OHe⁹⁺ at a bond length of 2, 5gπ state: a lower bound for an excited state, by cutting at its nodes

An electron moves around two fixed nuclei on the z axis: A, of charge 8, at z = −1, and B, of charge 2, at z = 1. Its distances are a from A and b from B. In atomic units, without the constant Coulomb energy between A and B,
  H = −∇²/2 + V, with V = −8/a − 2/b.
Use the prolate spheroidal coordinates λ = (a + b)/2 and μ = (a − b)/2, and let p = λ² − μ², so that λ ≥ 1, −1 ≤ μ ≤ 1 and V = 6μ/p − 10λ/p. The eigenfunctions with angular momentum 1 about the axis can be taken to be (x + iy) times a function of λ times a function of μ. E is the energy of the one with no nodes in λ and three nodes in μ, named here by its united-atom limit. Numerically, E ≈ −2.12767 (computed). The task is to prove E ≥ −2.133 without a basis set.

With the factor x + iy taken out, 2p(H + 2.133) acts as the sum of
  L = −(λ² − 1)∂²/∂λ² − 4λ∂/∂λ + 4.266λ² − 20λ and
  M = −(1 − μ²)∂²/∂μ² + 4μ∂/∂μ + 12μ − 4.266μ².
Let F be L's eigenvalue with no nodes, and G be M's with three nodes. If −2.133 is replaced by a higher energy, F + G falls, because p > 0, and it vanishes at E. So the claim is that F + G ≥ 0. Numerically F ≈ −16.6968 and G ≈ 16.7467, so the two lower bounds can afford to lose 0.0499 between them.

To bound an eigenvalue with n nodes, cut the range at any n points. Vanishing there is n conditions, so by the min–max principle the eigenvalue is at least the lowest of the pieces' own lowest eigenvalues, for functions that vanish at the cuts. Nothing is lost if the cuts are at the true nodes. By Barta's inequality, a piece's lowest eigenvalue is at least the infimum of w = Lφ/φ, or Mφ/φ, for any smooth φ that is positive inside it. Take φ to be exp(−S) times a factor that vanishes at the cuts, with separate coefficients in S on each piece. Each round works on one variable, and first tries moving its cuts, if any are free to move. If there are none, or that wins back too little of the loss, it adds a term instead. The terms to try are drawn at random from a short list, with some constants sized from the computed mean of λ. They are judged by the total over the pieces, since moving the cuts can share out a gain. Optimized values are only computed. The losses come from the printed numbers, as does the final percentage, which is rounded up.

λ needs no cut.
On λ ≥ 1, with φ = exp(−αλ),
  w = −α²(λ² − 1) + (4α − 20)λ + 4.266λ².
The best choice is α ≈ 0.987, for which inf w ≈ −18.59.

First cut μ at the nodes of the united atom's spherical harmonic, μ = −0.65, 0 and 0.65.
On −1 ≤ μ ≤ −0.65, with φ = (−0.65 − μ) exp(−αμ),
  w = −α²(1 − μ²) + (12 − 4α)μ − 4.266μ² − 2α(1 − μ²)/(−0.65 − μ) − 4μ/(−0.65 − μ).
The best choice is α ≈ 2.18, for which inf w ≈ 3.8.
On −0.65 ≤ μ ≤ 0, with φ = −μ(0.65 + μ) exp(−αμ),
  w = −α²(1 − μ²) + (12 − 4α)μ − 4.266μ² + (−2 + 2.6μ + 10μ²)/(μ(0.65 + μ)) − 2α(1 − μ²)(−0.65 − 2μ)/(μ(0.65 + μ)).
The best choice is α ≈ 1.29, for which inf w ≈ 12.7.
On 0 ≤ μ ≤ 0.65, with φ = μ(0.65 − μ) exp(−αμ),
  w = −α²(1 − μ²) + (12 − 4α)μ − 4.266μ² − (−2 − 2.6μ + 10μ²)/(μ(0.65 − μ)) + 2α(1 − μ²)(0.65 − 2μ)/(μ(0.65 − μ)).
The best choice is α ≈ −0.723, for which inf w ≈ 20.9.
On 0.65 ≤ μ ≤ 1, with φ = (μ − 0.65) exp(−αμ),
  w = −α²(1 − μ²) + (12 − 4α)μ − 4.266μ² + 2α(1 − μ²)/(μ − 0.65) + 4μ/(μ − 0.65).
The best choice is α ≈ −1.57, for which inf w ≈ 24.4.

Round 1. The bounds lose 1.9 on F and 13 on G, so work on G. The lowest piece is −1 ≤ μ ≤ −0.65. A piece's level rises as it shrinks, so adjust the cuts numerically, towards equal bounds. Rounded, the new cuts are at μ = −0.788, −0.286 and 0.435, and inf w on the pieces is 16.11, 16.11, 16.13 and 16.12.

Round 2. The bounds lose 1.9 on F and 0.64 on G, so work on F. The best S is about λ, for which w is −12.6, −15.7, −18.6, −2.1 and 130.2 at λ = 1.1, 1.5, 2.5, 4.7 and 9.2. Try another term in S:
  term | inf w
  λ³ | not tried, as it would send w to −∞ for large λ
  1/(1 + λ) | −16.775
  1/(3 + λ) | −16.981
  1/λ | −17.445
Keep 1/(1 + λ), so that S = αλ + β/(1 + λ).

Round 3. The bounds lose 0.078 on F and 0.64 on G, so work on G. An attempt to move the cuts gains little. The piece whose bound is furthest below its own computed level is −0.286 ≤ μ ≤ 0.435, where the best S is about 0.1μ, for which w is 51.47, 17.67, 16.13, 17.08 and 22.29 at μ = −0.25, −0.09, 0.07, 0.23 and 0.38. Try another term in S:
  term | inf w on each piece
  1/(2 + μ) | 16.45, 16.38, 17.07, 16.45
  μ⁶ | 16.43, 16.25, 16.13, 16.26
  ln(1 + μ²) | 16.40, 16.61, 16.94, 16.41
  ln(2 − μ) | 16.51, 16.54, 16.64, 16.35
Keep ln(1 + μ²), which has the highest total, so that S = αμ + β ln(1 + μ²).

Round 4. The bounds lose 0.078 on F and 0.35 on G, so work on G. The lowest piece is −1 ≤ μ ≤ −0.788. A piece's level rises as it shrinks, so adjust the cuts numerically, towards equal bounds. Rounded, the new cuts are at μ = −0.789, −0.287 and 0.441, and inf w on the pieces is 16.552, 16.558, 16.560 and 16.566.

Round 5. The bounds lose 0.078 on F and 0.19 on G, so work on G. An attempt to move the cuts gains little. The piece whose bound is furthest below its own computed level is −0.287 ≤ μ ≤ 0.441, where the best S is about −0.017μ + 0.4 ln(1 + μ²), for which w is 35.02, 16.88, 16.68, 16.97 and 17.04 at μ = −0.25, −0.09, 0.08, 0.24 and 0.38. Try another term in S:
  term | inf w on each piece
  μ² | 16.718, 16.574, 16.727, 16.672
  1/(2 + μ) | 16.717, 16.576, 16.908, 16.671
  1/(2 − μ) | 16.718, 16.575, 16.793, 16.662
  μ⁶ | 16.715, 16.576, 16.670, 16.649
Keep 1/(2 + μ), which has the highest total, so that S = αμ + β ln(1 + μ²) + γ/(2 + μ).

Round 6. The bounds lose 0.078 on F and 0.17 on G, so work on G. The lowest piece is −0.789 ≤ μ ≤ −0.287. A piece's level rises as it shrinks, so adjust the cuts numerically, towards equal bounds. Rounded, the new cuts are at μ = −0.78899, −0.28873 and 0.44274, and inf w on the pieces is 16.716, 16.717, 16.716 and 16.716.

Round 7. The bounds lose 0.078 on F and 0.031 on G, so work on F. The best S is about 1.6556λ + 7.54/(1 + λ), for which w is −16.735, −16.752, −16.769, −14.022 and 26.895 at λ = 1.1, 1.5, 2.5, 4.7 and 9.2. Try another term in S:
  term | inf w
  λ² | not tried, as it would send w to −∞ for large λ
  λ³ | not tried, as it would send w to −∞ for large λ
  1/(3 + λ) | −16.7220
  ln(λ) | −16.7693
  ln(1 + λ) | −16.7184
Keep ln(1 + λ), so that S = αλ + β/(1 + λ) + γ ln(1 + λ).

Round 8. The bounds lose 0.022 on F and 0.031 on G, so work on G. An attempt to move the cuts gains little. The piece whose bound is furthest below its own computed level is −0.28873 ≤ μ ≤ 0.44274, where the best S is about 3.0448μ − 0.9242 ln(1 + μ²) + 12.5/(2 + μ), for which w is 16.724, 16.777, 16.731, 17.012 and 17.402 at μ = −0.25, −0.09, 0.08, 0.24 and 0.38. Try another term in S:
  term | inf w on each piece
  μ⁴ | 16.7182, 16.7186, 16.8160, 16.7177
  ln(2 + μ) | 16.7182, 16.7192, 16.8132, 16.7166
  μ⁶ | 16.7179, 16.7193, 16.8079, 16.7175
  1/(2 − μ) | 16.7181, 16.7187, 16.8145, 16.7175
Keep μ⁴, which has the highest total, so that S = αμ + β ln(1 + μ²) + γ/(2 + μ) + δμ⁴.

Round 9. The bounds lose 0.022 on F and 0.029 on G, so work on G. The lowest piece is 0.44274 ≤ μ ≤ 1. A piece's level rises as it shrinks, so adjust the cuts numerically, towards equal bounds. Rounded, the new cuts are at μ = −0.78914, −0.28929 and 0.44368, and inf w on the pieces is 16.7420, 16.7423, 16.7422 and 16.7421.

The bounds are now about −16.7184 and 16.7420, whose sum is safely positive. So it is enough to prove F ≥ −16.73 and G ≥ 16.73. On each piece, try subsets of the terms, and keep the fewest that leave room for rounding. Round their coefficients one at a time, optimizing the rest again. With these rounded coefficients, each piece's inequality is one for a polynomial on an interval, and is proved by Bernstein subdivision:
  λ ≥ 1: φ = exp(−S) with S = 1.918λ + 5/(1 + λ) − 1.6 ln(1 + λ) gives w ≥ −16.73
  −1 ≤ μ ≤ −0.78914: φ = (−0.78914 − μ) exp(−S) with S = 14.67μ + 10.4 ln(1 + μ²) + 0.19μ⁴ gives w ≥ 16.73
  −0.78914 ≤ μ ≤ −0.28929: φ = (0.78914 + μ)(−0.28929 − μ) exp(−S) with S = 3.06μ + 0.84 ln(1 + μ²) + 0.03μ⁴ gives w ≥ 16.73
  −0.28929 ≤ μ ≤ 0.44368: φ = (0.44368 − μ)(0.28929 + μ) exp(−S) with S = 2.681μ − 0.71 ln(1 + μ²) + 11/(2 + μ) − 0.16μ⁴ gives w ≥ 16.73
  0.44368 ≤ μ ≤ 1: φ = (μ − 0.44368) exp(−S) with S = −0.58μ + 0.9 ln(1 + μ²) + 7/(2 + μ) gives w ≥ 16.73
Hence F + G ≥ 0, and E ≥ −2.133, which is within 0.26% of the computed E.